Which of these steps are valid? Checking proposed lower bounds for the ¹P° energy of Ti¹⁶⁺

In Ti¹⁶⁺, N = 6 electrons move around a fixed nucleus of charge Z = 22. In atomic units their nonrelativistic Hamiltonian is H = Σ h_i + Σ 1/r_ij, with h = −½∇² − Z/r and the second sum over the 15 pairs. We bound E, the lowest energy with total spin S = 0, orbital angular momentum L = 1 and odd parity, in the continuum and not just in a basis set. H conserves those and the z components of S and L, so we fix them all. States and levels of H always mean those of this sector. Working is shown rounded, but the final bounds have been verified in interval arithmetic from the exact integrals. Bounds on E are rounded outwards, and other bounds may be too. Some working uses unrounded values, so its last digits may not match, and a number printed as zero may only be small.

Shells and pairs
The levels of h are −Z²/2n², which is −242 for the K shell (1s) and −60.5 for the L shell (2s and 2p). Call everything orthogonal to them external, or X. There h ≥ −Z²/18 = −26.9. The lowest occupation of the shells is K²L⁴, with a one-electron energy of −(3/2)Z² = −726. Its only ¹P° term comes from the configuration 1s² 2s 2p³. Call it Φ. Here are the hydrogenic pair states, with the mean number of pairs that Φ has in each.
pair | number | ⟨r₁₂⟩ | ⟨1/r₁₂⟩
1s² ¹S | 1 | 0.09943 | 13.75
1s2s ¹S | 1/2 | 0.2805 | 5.100
1s2s ³S | 3/2 | 0.2846 | 4.134
1s2p ¹P° | 3/2 | 0.2322 | 5.717
1s2p ³P° | 9/2 | 0.2446 | 4.966
2s² ¹S | 0 | 0.3848 | 3.309
2s2p ¹P° | 3/2 | 0.3058 | 4.211
2s2p ³P° | 3/2 | 0.4048 | 2.922
2p² ¹S | 2/3 | 0.3105 | 4.770
2p² ³P | 3/2 | 0.3281 | 3.609
2p² ¹D | 5/6 | 0.3211 | 4.073
The pairs 2s² ¹S and 2p² ¹S have the same symmetry. The element between them is 0.08580 for r₁₂.

The upper bound
Summed over the pairs, the repulsion is 13.75 + (1/2)·5.100 + (3/2)·4.134 + (3/2)·5.717 + (9/2)·4.966 + (3/2)·4.211 + (3/2)·2.922 + (2/3)·4.770 + (3/2)·3.609 + (5/6)·4.073 = 76.1, so the hydrogenic state has the energy −649.9. With Z − q in place of Z in its orbitals, it has −(3/2)(Z² − q²) + 3.460(Z − q). That is least at q = 1.15, and gives E ≤ −651.8. Hydrogenic orbitals with the separate charges 21.6 for 1s, 20.3 for 2s and 19.3 for 2p, made orthogonal in order of n, give E ≤ −653.2.

A valid lower bound to start from
Bazley's inequality says that 1/r₁₂ ≥ Π(Π r₁₂ Π)⁻¹Π for any projector Π on pair states. For each pair we may choose Π according to where the other electrons are, since that commutes with everything that acts on the pair. Take Π to project on the KK, KL or LL pair states, whichever makes the number of K electrons 2. The resulting Hamiltonian conserves the occupation of the shells. With two K electrons, each pair within the K and L shells keeps a repulsion of 1/⟨r₁₂⟩. The exception is 2s² ¹S with 2p² ¹S, whose 2 × 2 matrix has to be inverted. That gives them 2.770 and 3.432, with −0.7652 between them. All other pairs keep nothing.

Φ keeps a repulsion of 10.06 + (1/2)·3.565 + (3/2)·3.513 + (3/2)·4.307 + (9/2)·4.088 + (3/2)·3.271 + (3/2)·2.470 + (2/3)·3.432 + (3/2)·3.048 + (5/6)·3.114 = 60.0, which gives an energy of −666.0. Each other occupation that occurs in the sector has a floor under its energy.
occupation | one-electron energy ≥ | lowest term | repulsion kept | floor
K²L³X | −692.4 | 1s² 2s² 2p with 1s² 2p³ ²P° | 40.5 | −651.9
K²L²X² | −658.8 | 1s² 2s² with 1s² 2p² ¹S | 26.8 | −632.0
Of the remaining occupations that symmetry doesn't rule out, K²LX³ has the lowest floor, −608.1.
So −666.0 ≤ E ≤ −653.2. Here, as exercises, are some proposals for other steps that a proof might take. We set them knowing the answers, and any of them may be wrong on purpose. An operator inequality has to hold in every state, so one test function can refute it, but only an argument can confirm it.

Proposal 1
Give both ψ = 1s2p ¹P° and the excited pair ψ′ = 1s3p ¹P° some repulsion, with 1/r₁₂ ≥ 3.78|ψ⟩⟨ψ| + 1.6|ψ′⟩⟨ψ′|.
Check: The mean distances are 0.2322 and 0.5719, whose inverses are 4.31 and 1.75, so each term would be valid alone. But the two states have the same symmetry, and r₁₂ has an element of size 0.0805 between them. The sum is valid exactly if the 2 × 2 matrix of r₁₂ is at most diag(1/3.78, 1/1.6). The diagonal margins are 0.0324 and 0.0531, and their geometric mean, 0.0414, has to be at least that element. So the step is false. The second coefficient would have to come down to 1/(0.5719 + 0.0805²/0.0324) = 1.29.

Proposal 2
Sharpen Bazley's inequality for the KL and LL pairs of Φ, by letting a pair that leaves its shells attract with strength κ = 1.4. Those pairs now lose Δ = 12.4 of their repulsion, and the parts of ψ/r₁₂ that leave their shells have a total squared norm of σ² = 134. The Schur complement cuts the loss to 1/(1/Δ + κ/σ²) = 11.0. Since −651.9 − κ is still high enough, E ≥ −664.6.
Check: The inequality for each pair is right. But a state pays κ once for every pair whose removal leaves the same shells as removing one of those pairs from K²L⁴. The lowest floor after paying is that of K²L³X, which has five such pairs, and falls to −651.9 − 5·1.4 = −658.9. That is still above the claim, so the result is valid, though its reason was incomplete.

Proposal 3
Use the screened 2p orbitals of charge 19.3, with projector p, in place of the hydrogenic ones. For l = 1, bound the one-electron operator by h ≥ −62.30p − 39(1 − p).
Check: In the screened orbital itself ⟨h⟩ = −59.59, so no harm shows there. But h couples it to other orbitals. Its squared overlap with the true 2p is [4·19.3·22/41.3²]⁵ = 0.9788. In the true orbital the left side is −60.50, and the right side is −62.30·0.9788 − 39·0.0212 = −61.81. To find a valid coefficient, note that h + 39 has one negative level with l = 1, and that the next level of h is −26.89. So the mean of its inverse in the screened orbital is at most G = −0.9788/21.50 + 0.0212/12.11 = −0.04378. Since that is negative, h + 39 ≥ p/G. Any coefficient of p up to −39 + 1/G = −61.85 is therefore valid, and so is the step.

Proposal 4
Let the pair state ψ = 1s2p ³P° keep more, at the price of an attraction in every other pair state: 1/r₁₂ ≥ 4.71|ψ⟩⟨ψ| − κ(1 − |ψ⟩⟨ψ|), with κ = 8.
Check: This gives up 4.966 − 4.71 = 0.256 in ψ. Test it on f = [1 + c(r₁₂ − ⟨r₁₂⟩)]ψ, which keeps the electrons further apart and has ⟨ψ|f⟩ = 1. With u = ⟨r₁₂⟩⟨1/r₁₂⟩ − 1 = 0.215, its repulsion is ⟨1/r₁₂⟩ − 2cu + c²u⟨r₁₂⟩, and its weight outside ψ is c² times the variance of r₁₂, which is 0.0106. At the worst c, 1.56, we find that ψ must give up at least 0.215²/(0.215·0.245 + 8·0.0106) = 0.335. So the step is false. For a sufficient condition, the Schur complement shows that it is enough to give up 1/(1/Δ + κ/σ²), where Δ = ⟨1/r₁₂⟩ − 1/⟨r₁₂⟩ = 0.878 and σ² = 6.76 is the variance of 1/r₁₂. That comes to 0.431, so the step becomes valid with 4.53 in place of 4.71.

Proposal 5
For the pair state ψ = 2s2p ³P°, use 1/r₁₂ ≥ w|ψ⟩⟨ψ| with w = 1/(⟨r₁⟩ + ⟨r₂⟩), from the orbitals' mean radii.
Check: Here w = 1/(0.2727 + 0.2273) = 2.00. The sharpest test is the function f = r₁₂ψ, for which the left side is ⟨f|1/r₁₂|f⟩ = ⟨r₁₂⟩ = 0.405 and the right side is w⟨r₁₂⟩² = 0.328. So the step is valid, and follows from Bazley's inequality, which keeps 1/0.4048 = 2.47.

Proposal 6
Suppose that an outer electron feels the screening potential 2.5/(r + 0.068). Make its levels exactly solvable, with 2.5/(r + 0.068) ≥ 1.5/r − 0.01/r².
Check: Multiplied by r²(r + 0.068), this says that 1.00r² − 0.0920r + 0.000680 ≥ 0. That needs 0.0920 to be at most 2√(1.00·0.000680) = 0.0522. So the step is false. At r = 0.0460 the two sides are 21.9 and 27.9.

Proposal 7
Use a mean field. Let σ be the spherically averaged density of Φ, and U its potential. Since Coulomb energies are positive, Σ 1/r_ij ≥ Σ U(r_i) − ½∫σU.
Check: The whole density has the classical energy J = 99.1. So in Φ the right side has the mean J, and the left side 76.1. So the step is false. The positive quantity includes each electron's energy with itself, which is infinite for a point. Onsager's repair spreads each electron over a sphere of radius a, averages U over it, and subtracts N/2a.

Proposal 8
Replace the repulsion by a simpler function, with 1/r₁₂ ≥ 7.5 − 13r₁₂.
Check: The function 1/r + 13r is least at r = 1/√13 = 0.277, where it is 7.21. That has to be at least 7.5, so the step is false. Summed over the pairs of Φ, the right side has the mean 15·7.5 − 13·4.15 = 58.6, against the 60.0 that Bazley's inequality keeps.